The anatomy of a DQG certificate for the butatriene radical cation (H₂CCCCH₂⁺) with its H1–C1–C4–H3 dihedral at 90°, (9e, 10o)

The model geometry is D2, with these bond lengths in Å: C1–C2, C3–C4 1.33; C2–C3 1.27; C1–H1, C1–H2, C4–H3, C4–H4 1.09. Angles: C1–C2–C3 180°, C2–C3–C4 180°, H1–C1–C2 121°. Dihedrals: H1–C1–C4–H3 −141°, H2–C1–C4–H3 39°. From there the two halves turn rigidly about C1–C4, until the dihedral H1–C1–C4–H3 is 90°. H is the Coulomb Hamiltonian of 9 electrons in the 10 natural orbitals of a ²B₂ CASSCF/6-31G solution, with 9 inner orbitals (4 a, 3 b₁, 1 b₂, 1 b₃) kept full. This finite model is defined by its integrals in double precision, and its lower bounds say nothing about the continuum.

Orbitals (D2 labels; main atomic weights):
1 (a): σ(C1–C2, C3–C4); C1/C4 2p 43%, C2/C3 2p 25%, C2/C3 2s 22%
2 (b₁): σ(C1–C2, C3–C4); C1/C4 2p 39%, C2/C3 2p 29%, C2/C3 2s 23%
3 (b₂): π(C–C); C2/C3 2p 78%, C1/C4 2p 21%
4 (b₃): π(C–C); C2/C3 2p 74%, C1/C4 2p 26%
5 (b₂): nonbonding; C1/C4 2p 54%, C2/C3 2p 42%
6 (b₃): nonbonding; C1/C4 2p 67%, C2/C3 2p 31%
7 (b₃): π*(C2–C3); C2/C3 2p 88%
8 (b₂): π*(C–C); C2/C3 2p 73%, C1/C4 2p 24%
9 (b₁): σ*(C–C); C2/C3 2s 39%, C1/C4 2p 31%
10 (a): σ*(C1–C2, C3–C4); C2/C3 2s 29%, C1/C4 2p 29%, C1/C4 2s 21%

The determinant Φ with occupations |2222100000⟩ and unpaired spins up lies at −153.3139 hartree. E is H's lowest doublet eigenvalue, in millihartree (mEh) from there, and −E will be called the correlation energy. Which spin and symmetry blocks of the D, Q and G conditions carry the lower bound, and which squares hold its slack?

Energy bounds are rounded outwards (lower ones down, upper ones up). The gaps and percentages that follow come from the printed numbers, except the channels' shares in Φ and Ψ, which are rounded to add up to 100%.

⟨H⟩ is linear in the one- and two-electron density matrices (the moments), so its minimum under conditions that every state obeys is a lower bound, here certified in interval arithmetic. The minimizing moments are called the optimum. With annihilators a, occupations n = a†a and their total N, ⟨B†B⟩ ≥ 0 for any linear combination B of monomials aa (D), a†a† (Q) or a†a (G). For aaa (T1) or a†aa (T2), the three-electron terms cancel in ⟨B†B + BB†⟩ ≥ 0. T2′ is ⟨B†B + CC†⟩ ≥ 0, where C is of type a†aa and B adds single annihilators to it. The moments are averaged over the doublet (Φ's and Ψ's below, too), and obey the sum rules ⟨S²⟩ = 3/4 and ⟨X(N − 9)⟩ = 0 for X = 1 or a†a. So the 9 electrons form 12 singlet and 24 triplet pairs, and the 11 holes 35/2 and 75/2. The singlet operators are P(p,q) = (a_p↑a_q↓ + a_q↑a_p↓)/√2, P(p,p) = a_p↑a_p↓ and C(p,q) = (a†_p↑a_q↑ + a†_p↓a_q↓)/√2, and the triplets are represented by R(p,q) = a_p↑a_q↑ and M(p,q) = a†_p↑a_q↓. Each condition thus splits into a singlet and a triplet channel, which are matrices with a row for each operator.

Full CI (6,940 ²B₂ functions) gives a state Ψ with the leading weights |2222100000⟩ 0.867, |2221110000⟩ 0.011, |2211210000⟩ 0.010, |2212020000⟩ 0.0095, |2220120000⟩ 0.0089, |2221010100⟩ 0.0084 and occupations 1.981, 1.981, 1.907, 1.906, 0.983, 0.107, 0.054, 0.045, 0.019, 0.017. Another doublet lies only about 23 mEh higher, so an optimum may resemble a mixture of states more than Ψ. Ψ proves E ≤ −146.88 and is numerically exact, so a lower bound's gap to that is its own slack. DQG gives E ≥ −194.8 in 0.5 s, a gap of 47.92 mEh, or 33% of the correlation energy.

The multipliers found write H − L = Σ w B†B, with L the bound and w ≥ 0 in mEh, up to the sum rules and the spin average. So in Φ the squares add up to −L = 194.8 mEh. These are the largest, with the leading terms of each normalized B (all such details are uncertified).
block | terms of B that annihilate Φ | its other terms | w | ⟨B†B⟩ in Φ | product
G singlet A | 0.64 C(1,10) + 0.62 C(2,9) − 0.19 C(4,6) + … | −0.11 C(6,4) + 0.09 C(8,5) + 0.09 C(5,3) − 0.07 C(3,3) + 0.07 C(10,1) + … | 1234 | 0.035 | 43.2
G singlet B₁ | 0.40 C(9,10) + 0.39 C(1,2) + 0.38 C(2,1) + … | 0.11 C(5,4) − 0.09 C(7,5) − 0.07 C(6,3) − 0.07 C(6,5) + 0.06 C(7,3) + … | 1731 | 0.023 | 39.8
G singlet B₁ | 0.64 C(2,10) + 0.62 C(1,9) + 0.27 C(4,8) + … | 0.10 C(8,4) − 0.10 C(7,3) − 0.09 C(6,5) + 0.06 C(10,2) + 0.05 C(9,1) + … | 1099 | 0.032 | 35.2
G triplet B₁ | 0.60 M(1,9) + 0.60 M(2,10) + 0.22 M(1,2) + … | 0.08 M(6,5) + 0.06 M(7,3) − 0.05 M(8,4) − 0.05 M(9,1) − 0.04 M(10,2) + … | 650 | 0.014 | 9.10
That is 65% of the sum.

In Ψ they add up to the gap, and the bound would be exact if every B annihilated Ψ. These are the largest there.
block | terms of B that annihilate Φ | its other terms | w | ⟨B†B⟩ in Ψ | product
G singlet B₁ | 0.40 C(9,10) + 0.39 C(1,2) + 0.38 C(2,1) + … | 0.11 C(5,4) − 0.09 C(7,5) − 0.07 C(6,3) − 0.07 C(6,5) + 0.06 C(7,3) + … | 1731 | 0.0040 | 6.92
G singlet A | 0.64 C(1,10) + 0.62 C(2,9) − 0.19 C(4,6) + … | −0.11 C(6,4) + 0.09 C(8,5) + 0.09 C(5,3) − 0.07 C(3,3) + 0.07 C(10,1) + … | 1234 | 0.0014 | 1.73
G singlet B₁ | 0.64 C(2,10) + 0.62 C(1,9) + 0.27 C(4,8) + … | 0.10 C(8,4) − 0.10 C(7,3) − 0.09 C(6,5) + 0.06 C(10,2) + 0.05 C(9,1) + … | 1099 | 0.0015 | 1.65
G triplet A | 0.53 M(5,8) + 0.48 M(6,7) − 0.48 M(7,7) + … | −0.05 M(5,3) + 0.04 M(6,4) − 0.03 M(5,5) − 0.02 M(9,2) + 0.02 M(8,5) + … | 161 | 0.0097 | 1.56
That is 25% of the sum.

Each channel's share of those two sums, over all its squares before rounding, and the bound without it:
channel | rows | in Φ | in Ψ | E ≥ without it | factor on the gap
D singlet | 55 | 14% | 11% | −219.4 | ×1.51
D triplet | 45 | < 1% | 10% | −202.8 | ×1.17
Q singlet | 55 | 6% | 6% | −202.8 | ×1.17
Q triplet | 45 | < 1% | 3% | −195.1 | ×1.01
G singlet | 100 | 69% | 51% | −1935 | ×37.3
G triplet | 100 | 11% | 19% | −218.2 | ×1.49

Without the G singlet, the optimum violates G, for example on orbitals 1, 2 [σ(C1–C2, C3–C4)]. Take B₁ = a†₂↓a₁↓ and B₂ = a†₁↑a₂↑.
rounded mean of | Ψ | optimum
B₁†B₁ = n₁↓(1−n₂↓) = n₁↓ − n₁↓n₂↓ | 0.009 | 0.129
B₂†B₂ = (1−n₁↑)n₂↑ = n₂↑ − n₁↑n₂↑ | 0.009 | 0.101
B₁†B₂ = a†₁↓a₂↓a†₁↑a₂↑ = a†₁↑a†₁↓a₂↓a₂↑ | 0.002 | −0.283
In the last column the cross term's size exceeds the Cauchy–Schwarz limit √(0.129×0.101) = 0.114. For B = B₁ + B₂, ⟨B†B⟩ = 0.129 + 0.101 − 2×0.283 = −0.336, against 0.022 in Ψ.

Without the D singlet, the optimum violates D, for example on orbitals 5, 6 [nonbonding]. Take B₁ = a₅↓a₅↑ and B₂ = a₆↓a₆↑.
rounded mean of | Ψ | optimum
B₁†B₁ = n₅↑n₅↓ | 0.018 | 0.010
B₂†B₂ = n₆↑n₆↓ | 0.027 | 0.010
B₁†B₂ = a†₅↑a†₅↓a₆↓a₆↑ | −0.002 | −0.126
In the last column the cross term's size exceeds the Cauchy–Schwarz limit √(0.010×0.010) = 0.010. For B = B₁ + B₂, ⟨B†B⟩ = 0.010 + 0.010 − 2×0.126 = −0.232, against 0.041 in Ψ.

Without the G triplet, the optimum violates G, for example on orbitals 5 [nonbonding], 7 [π*(C2–C3)] and 8 [π*(C–C)]. Take B₁ = a†₈↑a₈↓, B₂ = a†₅↑a₈↓ and B₃ = a†₇↑a₇↓.
rounded mean of | Ψ | optimum
B₁†B₁ = (1−n₈↑)n₈↓ = n₈↓ − n₈↑n₈↓ | 0.017 | 0.008
B₂†B₂ = (1−n₅↑)n₈↓ = n₈↓ − n₅↑n₈↓ | 0.013 | 0.007
B₃†B₃ = (1−n₇↑)n₇↓ = n₇↓ − n₇↑n₇↓ | 0.014 | 0.007
B₁†B₂ = −n₈↓a†₅↑a₈↑ | 0.000 | 0.010
B₁†B₃ = a†₈↓a₈↑a†₇↑a₇↓ = a†₇↑a†₈↓a₈↑a₇↓ | −0.002 | −0.008
B₂†B₃ = a†₈↓a₅↑a†₇↑a₇↓ = −a†₇↑a†₈↓a₇↓a₅↑ | 0.001 | 0.007
For B = B₁ − B₂ + B₃, the last column gives ⟨B†B⟩ = 0.008 + 0.007 + 0.007 − 2×0.010 − 2×0.008 − 2×0.007 = −0.028, against 0.038 in Ψ.

Without the D triplet, the optimum violates D, for example on orbitals 1, 2 [σ(C1–C2, C3–C4)], 9 [σ*(C–C)] and 10 [σ*(C1–C2, C3–C4)]. Take B₁ = a₉↑a₂↑ and B₂ = a₁₀↑a₁↑.
rounded mean of | Ψ | optimum
B₁†B₁ = n₂↑n₉↑ | 0.0051 | 0.0021
B₂†B₂ = n₁↑n₁₀↑ | 0.0043 | 0.0009
B₁†B₂ = a†₂↑a†₉↑a₁₀↑a₁↑ | −0.0036 | −0.0048
In the last column the cross term's size exceeds the Cauchy–Schwarz limit √(0.0021×0.0009) = 0.0014. For B = B₁ + B₂, ⟨B†B⟩ = 0.0021 + 0.0009 − 2×0.0048 = −0.0066, against 0.0022 in Ψ.

Without the Q singlet, the optimum violates Q, for example on orbitals 1 [σ(C1–C2, C3–C4)], 3 [π(C–C)] and 5 [nonbonding]. Take B₁ = a†₅↑a†₅↓, B₂ = a†₃↑a†₃↓ and B₃ = a†₁↑a†₁↓.
rounded mean of | Ψ | optimum
B₁†B₁ = (1−n₅↑)(1−n₅↓) = 1 − n₅↑ − n₅↓ + n₅↑n₅↓ | 0.035 | 0.185
B₂†B₂ = (1−n₃↑)(1−n₃↓) = 1 − n₃↑ − n₃↓ + n₃↑n₃↓ | 0.018 | 0.043
B₃†B₃ = (1−n₁↑)(1−n₁↓) = 1 − n₁↑ − n₁↓ + n₁↑n₁↓ | 0.002 | 0.005
B₁†B₂ = a₅↓a₅↑a†₃↑a†₃↓ = a†₃↑a†₃↓a₅↓a₅↑ | −0.001 | −0.073
B₁†B₃ = a₅↓a₅↑a†₁↑a†₁↓ = a†₁↑a†₁↓a₅↓a₅↑ | 0.000 | −0.036
B₂†B₃ = a₃↓a₃↑a†₁↑a†₁↓ = a†₁↑a†₁↓a₃↓a₃↑ | 0.002 | −0.001
For B = B₁ + B₂ + 2B₃, the last column gives ⟨B†B⟩ = 0.185 + 0.043 + 4×0.005 − 2×0.073 − 4×0.036 − 4×0.001 = −0.046, against 0.067 in Ψ.

Dropping a single symmetry block of G gives these lower bounds, and factors on the gap.
symmetry | rows | singlet | triplet
A | 26 | −526 (×7.91) | −209.2 (×1.30)
B₁ | 26 | −1903 (×36.6) | −212.3 (×1.37)
B₂ | 24 | −206.0 (×1.23) | −195.2 (×1.01)
B₃ | 24 | −206.0 (×1.23) | −195.1 (×1.01)

Adding three-index channels to DQG, one at a time:
added | rows | E ≥ | gap closed | seconds
T1 doublet | 330 | −173.4 | 45% | 1.2
T1 quartet | 120 | −187.5 | 15% | 0.6
T2′ doublet | 1010 | −151.64 | 90% | 8.9
T2′ quartet | 450 | −179.7 | 32% | 1.5
all four | 1910 | −151.19 | 91% | 8.4